Building the Kantorovich potential of three electrons on 10 sites of a triangular lattice

A finite lattice model has three electrons, at most one per site. Along two unit vectors at 60°, the sites are A (2,0), B (0,1), C (2,1), D (3,1), E (4,1), F (0,2), G (1,2), H (3,2), J (2,3), K (1,4):

     A
  B   C D E
   F G   H
        J
       K

The softened Coulomb pair energy 120/(r + 1) is rounded to w = 60, 44, 40, 33, 30, 27, 26, 24 at squared distances r² = 1, 3, 4, 7, 9, 12, 13, 16. The mean occupations are ρ = A 0.3, B 0.95, C 0.25, D 0.15, E 0.1, F 0.5, G 0.3, H 0.15, J 0.15, K 0.15. A plan is a mixture of configurations (lists of occupied sites) with these means, and V is the least mean repulsion of any plan. No quantum state with these occupations has less.

The pair energies are
   B  C  D  E  F  G  H  J  K
A 44 60 44 33 40 44 33 30 26
B    40 30 24 60 44 26 27 26
C       60 40 44 60 44 40 33
D          60 33 44 60 44 33
E             26 33 60 40 30
F                60 30 33 33
G                   40 44 40
H                      60 40
J                         60

Given any potential u on the sites, call a configuration's repulsion minus its sum of u its net energy. If c is the lowest of the 120 net energies, averaging gives V ≥ c + Σ u_i ρ_i. Start from the Fermi–Amaldi potential, 2/3 of Σ_{j≠i} w_ij ρ_j, rounded: u = A 76, B 57, C 84, D 75, E 63, F 80, G 86, H 68, J 69, K 61. The lowest is AFJ, with c = 103 − 76 − 80 − 69 = −122, so V ≥ −122 + 211 = 89.

If every lowest configuration has at most k electrons in a set S, but ρ(S) > k, raising u on S by δ gains δ(ρ(S) − k), until a fuller configuration ties. Each step scans many sets for an S with a large gain. It lists the configurations that are lowest, then one that ties with them soonest and its present net energy.
1. S = B has ρ = 0.95 but gets none from AFJ. BEG has 1 there, at 101 − 57 − 63 − 86 = −105, so δ = 17. Now u = (76, 74, 84, 75, 63, 80, 86, 68, 69, 61), c = −122, V ≥ 105.15.
2. S = BF has ρ = 1.45 but gets 1 from AFJ, BEG. BEF has 2 there, at 110 − 74 − 63 − 80 = −107, so δ = 15. Now u = (76, 89, 84, 75, 63, 95, 86, 68, 69, 61), c = −137, V ≥ 111.9.
3. S = ABCFG has ρ = 2.3 but gets 2 from AFJ, BEF, BEG. BCF has 3 there, at 144 − 89 − 84 − 95 = −124, so δ = 13. Now u = (89, 102, 97, 75, 63, 108, 99, 68, 69, 61), c = −163, V ≥ 115.8.
4. S = AB has ρ = 1.25 but gets 1 from AFJ, BCF, BEF, BEG. ABJ has 2 there, at 101 − 89 − 102 − 69 = −159, so δ = 4. Now u = (93, 106, 97, 75, 63, 108, 99, 68, 69, 61), c = −167, V ≥ 116.8.
5. S = ABDFGHK has ρ = 2.5 but gets 2 from ABJ, AFJ, BCF, BEF, BEG. ABG has 3 there, at 132 − 93 − 106 − 99 = −166, so δ = 1. Now u = (94, 107, 97, 76, 63, 109, 100, 69, 69, 62), c = −169, V ≥ 117.3.
6. S = K has ρ = 0.15 but gets none from ABG, ABJ, AFH, AFJ, BCF, BDF, BEF, BEG, BFH. ABK has 1 there, at 96 − 94 − 107 − 62 = −167, so δ = 2. Now u = (94, 107, 97, 76, 63, 109, 100, 69, 69, 64), c = −169, V ≥ 117.6.
7. S = BFGJK has ρ = 2.05 but gets at most 2 from ABG, ABJ, ABK, AFH, AFJ, BCF, BCK, BDF, BEF, BEG, BFH. BFJ has 3 there, at 120 − 107 − 109 − 69 = −165, so δ = 4. Now u = (94, 111, 97, 76, 63, 113, 104, 69, 73, 68), c = −177, V ≥ 117.8.

The lowest configurations can now be mixed into ρ, and such a plan attains the bound:
probability | configuration | repulsion | sum of u
0.2 | ABG | 44 + 44 + 44 = 132 | 309
0.15 | BCK | 40 + 26 + 33 = 99 | 276
0.15 | BDF | 30 + 60 + 33 = 123 | 300
0.15 | BFH | 60 + 26 + 30 = 116 | 293
0.1 | BCF | 40 + 60 + 44 = 144 | 321
0.1 | BEG | 24 + 44 + 33 = 101 | 278
0.05 | ABJ | 44 + 30 + 27 = 101 | 278
0.05 | AFJ | 40 + 30 + 33 = 103 | 280
0.05 | BFJ | 60 + 27 + 33 = 120 | 297
Hence V = 0.2·132 + 0.15·99 + 0.15·123 + 0.15·116 + 0.1·144 + 0.1·101 + 0.05·101 + 0.05·103 + 0.05·120 = 117.8, which is 40.22 below the mean field, Σ_{i<j} w_ij ρ_i ρ_j ≈ 158.02. Relative to that 40.22, the gap was 72% initially, 15% after step 2, 2.5% after step 4 and 0.50% after step 6.

An error in the potential leaves the bound valid, at this price:
change | a lowest configuration | change in c | change in Σ u_i ρ_i | loss
u_B + 5 | ABG | −5 | 4.75 | 0.25
u_B − 5 | AFJ | 0 | −4.75 | 4.75
u_A + 5 | ABG | −5 | 1.5 | 3.5
u_A − 5 | BCF | 0 | −1.5 | 1.5
u_C + 5 | BCF | −5 | 1.25 | 3.75
u_C − 5 | ABG | 0 | −1.25 | 1.25
u_H + 5 | BFH | −5 | 0.75 | 4.25
u_H − 5 | ABG | 0 | −0.75 | 0.75